Frustrating spins 1 on a 7-site fragment of the face-centred cubic lattice

All 7 sites have spin s = 1. H = Σ J Sᵢ·Sⱼ over 10 bonds:
J = 1 on 1–2, 1–3, 1–5, 1–6, 2–4, 3–4, 5–7, 6–7
J = x on 2–5, 3–6
As x rises from 0, bound the first point x* at which the ground state's total spin changes.

Bounds are rounded outwards (lower ones down, upper ones up), and the intercepts and slopes of the states' lines are rounded up. Percentages come from the printed bounds.

Write H = A + xB. For x ≤ 0, Lieb–Mattis applies to the sublattices {1,4,7} and {2,3,5,6}, of spins 3×1 = 3 and 4×1 = 4, so S = 1. Let E be the lowest energy with S = 1, and F that of the other 7 sectors. Certified diagonalization (<0.1 s) gives, at x = 0:
S | multiplets | energy ≥ | slope ⟨B⟩ ≤
0 | 36 | −9.385 | −0.558
1 | 91 | −10.690 | 1.613
2 | 105 | −9.324 | 1.763
3 | 84 | −7.419 | 1.823
4 | 49 | −4.859 | 1.943
The 3 sectors left out have energy ≥ −1.740.

Split B into solvable pieces:
  S₂·S₅ ≥ −1×(1 + 1) = −2; likewise S₃·S₆
So B ≥ −2×2 = −4. By Weyl, F ≥ −9.385 − 4x while E's state at x = 0 gives E ≤ −10.689 + 1.613x, so x* ≥ 1.304/5.613 ≥ 0.232.

E and F are concave, so they lie above their chords and below their states' lines ⟨A⟩ + x⟨B⟩. The spin holds while one of E's lines is under F's chords, and has changed once one of F's lines is under E's chords. A coarse scan first finds the spin changed at x = 1, so start there.
x = 1: E ≥ −9.604 with line −9.23 − 0.372x, and F ≥ −10.296 (S = 0) with line −8.924 − 1.37x.
  −10.689 + 1.613x minus F's chord is −1.304 at 0 and 1.22 at 1, so x* ≥ 1×1.304/2.524 ≥ 0.51.
  −8.924 − 1.37x minus E's chord is 1.766 at 0 and −0.69 at 1, so x* ≤ 1×1.766/2.456 ≤ 0.72.
x = 0.6: E ≥ −9.844 with line −10.504 + 1.102x, and F ≥ −9.831 (S = 0) with line −9.25 − 0.967x.
  [0, 0.6] is safe: at worst, at 0.6, −9.842 < −9.831.
  −10.504 + 1.102x minus F's chord is −0.0118 at 0.6 and 0.894 at 1, so x* ≥ 0.6 + 0.4×0.0118/0.9058 ≥ 0.6052.
  −9.25 − 0.967x minus E's chord is 0.0138 at 0.6 and −0.613 at 1, so x* ≤ 0.6 + 0.4×0.0138/0.6268 ≤ 0.6089.
x = 0.61: E ≥ −9.8328 with line −10.4951 + 1.086x, and F ≥ −9.8407 (S = 0) with line −9.2447 − 0.9768x.
  −10.4951 + 1.086x minus F's chord is −0.0125 at 0.6 and 0.00806 at 0.61, so x* ≥ 0.6 + 0.01×0.0125/0.02056 ≥ 0.6060.
  −9.2447 − 0.9768x minus E's chord is 0.01322 at 0.6 and −0.007748 at 0.61, so x* ≤ 0.6 + 0.01×0.01322/0.020968 ≤ 0.6064.

So 0.6060 ≤ x* ≤ 0.6064. The width is 0.066% of the lower end, and Weyl's bound reached 38% of that end. To first order in x, S = 0 would cross at (−9.385 + 10.69)/(1.613 + 0.558) ≈ 0.601. Classical spins start to cant near 0.500. Further diagonalization finds a ground state with S = 0 at x = 0.608, 1, 1.5 and 2; S = 1 at x = 3, 5 and 10.